Quantum bond vibrations in a C₁₄H₈ skeleton with two four-membered rings and two six-membered rings

In a Su–Schrieffer–Heeger model without Coulomb terms, 14 π electrons in all, each of spin ½, move on 14 carbon atoms, bonded along 1–2–3–4–5–6–1, 3–6, 4–10–11–12–13–14–9–10, 5–7–8–9. The one-electron matrix h has −t on each of the 17 bonds, and each t is the coordinate of its own untruncated oscillator, with the potential (t − 1)²/κ and the quantum ω. In units of an unstrained bond's hopping, κ = 0.6 and ω = 0.1. Enclose the ground energy E, counted from the free oscillators' zero-point energy.

Bounds are rounded outwards (lower ones down, upper ones up), and both terms of a bond's energy are rounded so as to lower it. The tables' gaps come from the printed numbers.

At t = 1, det(x + h) = x¹⁴ − 17x¹² + 106x¹⁰ − 309x⁸ + 447x⁶ − 307x⁴ + 82x² − 4. The occupied Hückel levels are −2.623, −2.115, −1.532, −1.276, −1.059, −0.701, −0.249, which before rounding give −19.107. A Lewis structure that doubles 1–6, 2–3, 4–5, 7–8, 9–14, 10–11, 12–13, at t = 1.6, gives E ≤ −7·2.6 = −18.2.

At any geometry the electrons' energy is at least −tr|X|, with X = h − μ, and tr|X| ≤ tr(A + XA⁻¹X)/2 for every matrix A > 0. That is quadratic in the t's, so H lies above a set of softened harmonic oscillators. For μ = 0 and a diagonal A, each atom adds −A/2. A bond gains −ct², with c the mean of 1/A on its two atoms, and its ground energy is −c/(1 − κc) + (ω/2)(√(1 − κc) − 1).
A = 2.2, as in McClelland's bound, gives E ≥ −14·1.1 − 17(0.625 + 0.0074) = −26.1508. Better, take A = 2 on the eight atoms with two bonds and 2.4 on the six atoms with three bonds:
five bonds of type 2–2: c = 1/2, 1 − κc = 7/10, energy −0.7143 − 0.0082
six bonds of type 2–3: c = 11/24, 1 − κc = 29/40, energy −0.6322 − 0.0075
six bonds of type 3–3: c = 5/12, 1 − κc = 3/4, energy −0.5556 − 0.0067
So E ≥ −(8·2 + 6·2.4)/2 − 5·0.7225 − 6·0.6397 − 6·0.5623 = −26.0245.

From above, relaxing the bonds to t = 1 + κp, with p the bond order, moves the levels to −3.42, −2.84, −2.11, −1.72, −1.43, −0.98, −0.63, at an elastic cost of 3.602. From the unrounded levels, that determinant gives E ≤ −22.673, and mixing in states with one phonon and one electron–hole pair gives E ≤ −22.723 (20 ms). The unrounded levels' HOMO–LUMO gap goes from 0.498 to 1.261. The tables give upper minus lower bound relative to the upper bound's gain over Hückel, here 3.616. The choice A = |X|, with μ at the Fermi level, makes the inequality exact at one geometry. At the relaxed one its diagonal is 1.69, 1.67, 1.87, 2.01, 2.05, 1.86, 1.81, 1.78, 2.13, 2.11, 1.81, 1.85, 1.85, 1.80. The first two rows are worked above, and each later bound is a separate certificate with a full matrix A.
A | E ≥ | gap
a number | −26.1508 | 95%
by number of bonds | −26.0245 | 91%
|X| with every t ≈ 1.34 | no bound: the oscillators are unstable | undefined
|X| at the relaxed geometry | −22.887 | 4.5%
optimized (6 ms) | −22.884 | 4.5%

At the relaxed geometry the comparison potential touches the true one and is convex, so for classical nuclei that geometry is the global minimum (to 10⁻⁶ in energy). The optimized A leaves frequencies of 0.49 to 0.88 times ω. Against the determinant it loses 0.211, 1.1% of that in the potential's minimum and 98.9% in zero-point energy, while the phonon admixture gains 0.050. Uncertified:
bonds | Hückel p | relaxed t | mean t in the lower bound
1–2 | 0.43 | 1.27 | 1.28
1–6 | 0.74 | 1.46 | 1.44
2–3 | 0.73 | 1.46 | 1.44
3–4 | 0.63 | 1.37 | 1.36
3–6 | 0.02 | 0.95 | 0.97
4–5 | 0.42 | 1.29 | 1.29
4–10 | 0.45 | 1.26 | 1.26
5–6 | 0.61 | 1.36 | 1.35
5–7 | 0.51 | 1.29 | 1.29
7–8 | 0.78 | 1.48 | 1.47
8–9 | 0.48 | 1.28 | 1.28
9–10 | 0.54 | 1.34 | 1.33
9–14 | 0.59 | 1.35 | 1.35
10–11 | 0.60 | 1.35 | 1.35
11–12 | 0.69 | 1.42 | 1.42
12–13 | 0.63 | 1.37 | 1.37
13–14 | 0.69 | 1.43 | 1.42

one change | range of relaxed t | E ≥, relaxed A | E ≥, optimized A | E ≤ | gap
ω = 0.03 | as above | −22.738 | −22.738 | −22.689 | 1.4%
ω = 0.3 | as above | −23.312 | −23.291 | −22.810 | 13%
ω = 0.5 | as above | −23.737 | −23.681 | −22.885 | 21%
ω = 1 | as above | −24.800 | −24.597 | −23.032 | 40%
κ = 0.1 | 1.00 to 1.08 | −19.745 | −19.744 | −19.707 | 6.2%
κ = 0.2 | 1.00 to 1.16 | −20.377 | −20.376 | −20.308 | 5.7%
κ = 0.3 | 0.99 to 1.24 | −21.006 | −21.005 | −20.910 | 5.3%
κ = 1.2 | 0.82 to 2.00 | −26.645 | −26.641 | −26.381 | 3.6%
κ = 1.5 | 0.74 to 2.26 | −28.532 | −28.526 | −28.226 | 3.3%